TM gap above band 3 of a centred rectangular photonic crystal of round rods, with plane group c2mm

Light in the plane of an infinite crystal obeys −∇²E = (2πν)² εE, for the field perpendicular to the plane, where ν is 1 over the vacuum wavelength. The cell is spanned by perpendicular vectors of lengths 1 and 1.5, with the extra translation (1/2, 1/2). With centres in fractional coordinates, ε = 9 in discs of radius 0.09 centred at (0, 0.3) and (0, 0.7); ε = 9 in a disc of radius 0.07 centred at (0, 0); and ε = 1 elsewhere. Bound max ν₃(k) and min ν₄(k) over the Brillouin zone.

Bounds, including that on |k|, are rounded outwards (lower ones down, upper ones up). So are the percentages that bound gap/midgap, which come from the printed bounds on ν.

Wave vectors are listed in the reciprocal basis, so exp(2πi G·r) is periodic for integers G = (h, j) with h + j even, and |G|² = h² + (4/9)j². The discs fill f = 4×π×0.09²/1.5 ≈ 0.06786 and 2×π×0.07²/1.5 ≈ 0.02053 of the cell. So ε has mean 1.707 and Fourier coefficients 8 × Σ f F S, where F = 2J₁(x)/x at x = 2π|G| × radius, and S is the mean of exp(−2πi G·r) over the centres. These are the first few, with each entry calculated from unrounded values:

G | G² | x | F | S | coefficient
(1, 1) | 13/9 | 0.68, 0.53 | 0.943, 0.965 | −0.309, 1 | 0.0003
(0, 2) | 16/9 | 0.75, 0.59 | 0.931, 0.958 | −0.809, 1 | −0.251
(2, 0) | 4 | 1.13, 0.88 | 0.848, 0.906 | 1, 1 | 0.609
(1, 3) | 5 | 1.26, 0.98 | 0.813, 0.884 | 0.809, 1 | 0.502
(2, 2) | 52/9 | 1.36, 1.06 | 0.786, 0.867 | −0.809, 1 | −0.203
(0, 4) | 64/9 | 1.51, 1.17 | 0.741, 0.838 | 0.309, 1 | 0.262
(3, 1) | 85/9 | 1.74, 1.35 | 0.667, 0.788 | −0.309, 1 | 0.018

Write [g] for a function's matrix in the kept plane waves. Ritz's method, with [ε], gives upper bounds. By Cauchy–Schwarz, multiplication by a positive g is at least the operator that is [1/g]⁻¹ on those waves and 0 on the rest. Apply that to g = c − ε, with a constant c > 9. The omitted waves then decouple and see ε = c. So replacing [ε] by c − [1/g]⁻¹ gives lower bounds, so long as each omitted wave has |k + G|² ≥ cν².

Symmetry and time reversal leave 1/4 of the zone, a quadrilateral with corners Γ = (0, 0), (0, 1), (13/18, 0) and (5/18, 1). There |k| ≤ 0.723, so c = (least omitted |G| − 0.723)²/1.14², rounded down, serves up to ν = 1.14. Where a coarse search puts the edges:

waves | next G² | c | ν₃ at Γ | ν₄ at (0, 1) | time
17 | 64/9 | 2.9 | ≤ 0.748, no lower bound | ≤ 0.953, no lower bound | 3 ms
43 | 20 | 10.8 | [0.628, 0.722] | [0.840, 0.945] | 7 ms
133 | 541/9 | 38 | [0.7045, 0.7121] | [0.9307, 0.9357] | 32 ms
347 | 149 | 101 | [0.7098, 0.7117] | [0.9339, 0.9351] | 0.2 s

With 347 waves, the symmetry points and corners have:

k | vacuum ν² | ν₃ | ν₄
Γ | 0, 13/9 (×4) | [0.709, 0.712] | [1.070, 1.073]
(1/2, 1/2) | 13/36 (×2), 5/4 (×2) | [0.670, 0.672] | [0.978, 0.980]
(0, 1) | 4/9 (×2), 1 (×2) | [0.597, 0.599] | [0.933, 0.936]
(13/18, 0) | 0.52 (×3), 1.63 | [0.561, 0.563] | [0.975, 0.977]

The quadratic form is convex in k. So on a triangle, the top Ritz value in the centre's three lowest states is greatest at a corner, and bounds ν₃ from above. Five triangles give ν₃ ≤ 0.7972, as the worst cell keeps the better bound that the same test gave on a larger cell, from which it was cut:

corners | its ν there | bound kept from a larger cell
Γ, (0, 1), (5/36, 1/2) | 0.7890, 0.6098, 0.6678 | –
Γ, (1/2, 1/2), (5/36, 1/2) | 0.7630, 0.6862, 0.6822 | –
Γ, (13/18, 0), (1/2, 1/2) | 0.8063, 0.6119, 0.6985 | 0.7972 on Γ, (13/18, 0), (5/18, 1)
(5/36, 1/2), (0, 1), (5/18, 1) | 0.6934, 0.6239, 0.5687 | –
(5/36, 1/2), (1/2, 1/2), (5/18, 1) | 0.6729, 0.7092, 0.5878 | –

For ν₄, take the lower-bound form, replace it by its tangent in k at the centre, and add a large penalty, of rank three, on its own three lowest states there. The least eigenvalue is then at most ν₄², and concave in k, so it's least at a corner. Five triangles give ν₄ ≥ 0.9044:

corners | its ν there
Γ, (0, 1/2), (5/36, 1/2) | 1.0517, 0.9726, 0.9710
Γ, (1/2, 1/2), (5/18, 1) | 0.9726, 0.9438, 0.9175
Γ, (13/18, 0), (1/2, 1/2) | 0.9657, 0.9181, 0.9420
(0, 1/2), (0, 1), (5/36, 1/2) | 0.9720, 0.9091, 0.9730
(5/36, 1/2), (0, 1), (5/18, 1) | 0.9650, 0.9044, 0.9528

Now bisect the worst cell repeatedly, each half keeping its parent's bound if that is better.

triangles | max ν₃ ≤ | min ν₄ ≥ | gap/midgap ≥ | time
2 + 2 | 0.8416 | 0.8392 | not proved | 0.2 s
5 + 5 | 0.7972 | 0.9044 | 12.5% | 0.5 s
20 + 20 | 0.7151 | 0.9331 | 26.4% | 2.1 s
80 + 80 | 0.7117 | 0.9339 | 27.0% | 8.9 s

So 0.7117 < ν < 0.9339 has no TM mode. Conversely ν₃ ≥ 0.7098 at Γ and ν₄ ≤ 0.9351 at (0, 1), which encloses both edges and limits the ratio to 27.4%. Before rounding, the cutoff's uncertainty in those two levels makes up nearly all of the enclosures' combined width. Those two Ritz states hold 81% and 20% of their electric energy where ε = 9.

TE modes fill this gap: band 3 runs from below 0.682 at (13/18, 0) to above 1.069 at Γ.

With 149 waves and other sizes:

radius | max ν₃ | min ν₄
0.075, 0.055 | [0.783, 0.800] | [0.965, 0.971]
0.085, 0.065 | [0.725, 0.739] | [0.942, 0.950]
0.095, 0.075 | [0.676, 0.689] | [0.911, 0.920]
0.105, 0.085 | [0.636, 0.647] | [0.871, 0.883]

Raising ε anywhere lowers every frequency, so 0.8 < ν < 0.871 stays free of TM modes even if each radius errs independently by up to 0.015.